Enclosing the natural occupation numbers of HSOH

HSOH is a chain H–S–O–H′ with dihedral angle τ (0° is cis), with z pointing from S to O and H in the yz plane on the +y side. It has S–H = 1.36 Å, S–O = 1.69 Å, O–H′ = 0.97 Å, ∠HSO = 99°, ∠H′OS = 107° and τ = 92°. Ĥ is the Coulomb Hamiltonian of 8 electrons (18 more are frozen) in 8 orbitals: 10a² 11a² 12a² 13a² of Hartree–Fock (RHF) in cc-pVDZ, and the span of their 4 most occupied MP2 natural virtuals. Its rounded integrals define a finite-basis problem, not the continuum one. Energies are in mEh, with totals counted from E(RHF) = −473.520 Eh. The Fock levels are 10a −608 (53% on O), 11a −555 (72% on O), 12a −460 (43% on O), 13a −373 (91% on S), 14a 386 (62% on S), 15a 456, 16a 771 and 17a 1012. Percentages are uncertified weights of orbitals on atoms and, below, of vectors in excitations i → a of the RHF determinant (only the largest are listed).

ψ is the lowest of 1764 ¹A states (in C₁), and n₁ ≥ … ≥ n₈ are the eigenvalues of its spin-summed one-electron density matrix. Given sharp floors L under its energy and β under the next level, bound them from the energies E and occupations of trial states φ: configuration interaction truncated by excitation rank. Bounds are rounded outwards. Widths are taken from the printed bounds; other table entries, intermediate steps and diagnostics use unrounded values.

As an exception, sums of occupations come from their rounded bounds. The margin (±) from Weyl's inequality is rounded up.

The second ¹A level (92% 13a → 14a), rounded down, is β = 342. A verified Cholesky factorization of Ĥ − β plus a rank-one term proves that only ψ lies below it (this step needs the whole matrix, and is not timed below). A converged Temple bound gives L ≈ −67.288. By Eckart, the angle between φ and ψ has sin²θ ≤ (E − L)/(β − L). Half of any orbital's occupation is a probability, sin²α, and no measurement separates two states by more than their angle, so α moves by at most θ. By min–max this holds for each n_k.

CISD lies 2.0357 above L, so θ ≤ arcsin √(2.0357/409.288) ≈ 0.07059. Its n₅ = 0.0253 has α = 0.1127, so ψ's lies between 2 sin²(0.1127 − θ) and 2 sin²(0.1127 + θ), in [0.003, 0.067]. Its n₄ = 1.9745 has α = 1.4576, so ψ's lies between 2 sin²(1.4576 − θ) and 2 sin²(1.4576 + θ), in [1.933, 1.997]. Weyl's inequality with the trace distance gives only n₅ = 0.0253 ± 0.142, which does not even prove it positive. The last column divides by the uncertified true n₅ = 0.0277.
φ | dimension | ms to find φ | E − L | θ ≤ | true θ (uncertified) | n₄ of φ | of ψ | n₅ of φ | of ψ | width/n₅
RHF | 1 | <0.1 | 67.3 | 0.418 | 0.20 | 2 | [1.671, 2] | 0 | [0, 0.329] | 12
CISD | 153 | 1 | 2.04 | 0.0706 | 0.026 | 1.9745 | [1.933, 1.997] | 0.0253 | [0.003, 0.067] | 2.3
CISDT | 569 | 14 | 1.63 | 0.0632 | 0.023 | 1.9741 | [1.937, 1.995] | 0.0259 | [0.005, 0.063] | 2.1
CISDTQ | 1195 | 120 | 0.0252 | 0.00784 | 0.0023 | 1.9722 | [1.9684, 1.9758] | 0.0277 | [0.0241, 0.0315] | 0.27
CISDTQ5 | 1611 | 300 | 0.0127 | 0.00559 | 0.0016 | 1.9722 | [1.9695, 1.9748] | 0.0277 | [0.0251, 0.0304] | 0.19
CISDTQ56 | 1747 | 380 | 0.000124 | 0.000551 | 0.00014 | 1.9722 | [1.97193, 1.97245] | 0.0277 | [0.02745, 0.02797] | 0.019

With CISDTQ56's θ ≤ 0.000551:
occupation | φ's natural orbital | in φ | α | in ψ
n₁ | 61% 10a | 1.98718 | 1.49065 | [1.98700, 1.98736]
n₂ | 87% 13a | 1.98393 | 1.48103 | [1.98372, 1.98413]
n₃ | 35% 12a | 1.97943 | 1.46920 | [1.97920, 1.97965]
n₄ | 50% 12a | 1.97219 | 1.45260 | [1.97193, 1.97245]
n₅ | 51% 15a | 0.02771 | 0.11798 | [0.02745, 0.02797]
n₆ | 50% 14a | 0.02425 | 0.11033 | [0.02400, 0.02449]
n₇ | 94% 17a | 0.01351 | 0.08229 | [0.01333, 0.01370]
n₈ | 96% 16a | 0.01181 | 0.07690 | [0.01163, 0.01198]

The weak occupations, from n₅ on, add up to [0.0764, 0.0782], while 8 less the others gives [0.0764, 0.0782]. Between 0.02 and 1.98, a common rule for choosing active orbitals, lie n₃ to n₆, and provably no others. Lowering L by 0.1 would widen n₅ to [0.020, 0.036], by 1 to [0.009, 0.056] and by 10 to [0, 0.146].

Varying O–H′, with new orbitals, CISDTQ56 gives:
O–H′ | E − L | β − L | θ ≤ | n₄ of φ | of ψ | n₅ of φ | of ψ
0.80 Å | 0.000120 | 407 | 0.000543 | 1.9725 (12a) | [1.97229, 1.97281] | 0.0274 (14a) | [0.02716, 0.02768]
0.97 Å | 0.000124 | 409 | 0.000551 | 1.9722 (12a) | [1.97193, 1.97245] | 0.0277 (15a) | [0.02745, 0.02797]
1.10 Å | 0.000121 | 418 | 0.000539 | 1.9723 (12a) | [1.97207, 1.97259] | 0.0274 (15a) | [0.02714, 0.02765]
1.30 Å | 9.84×10⁻⁵ | 334 | 0.000543 | 1.9650 (10a) | [1.96472, 1.96530] | 0.0327 (15a) | [0.03240, 0.03296]
1.60 Å | 0.000348 | 243 | 0.00120 | 1.8649 (11a) | [1.8636, 1.8661] | 0.1374 (14a) | [0.1361, 0.1387]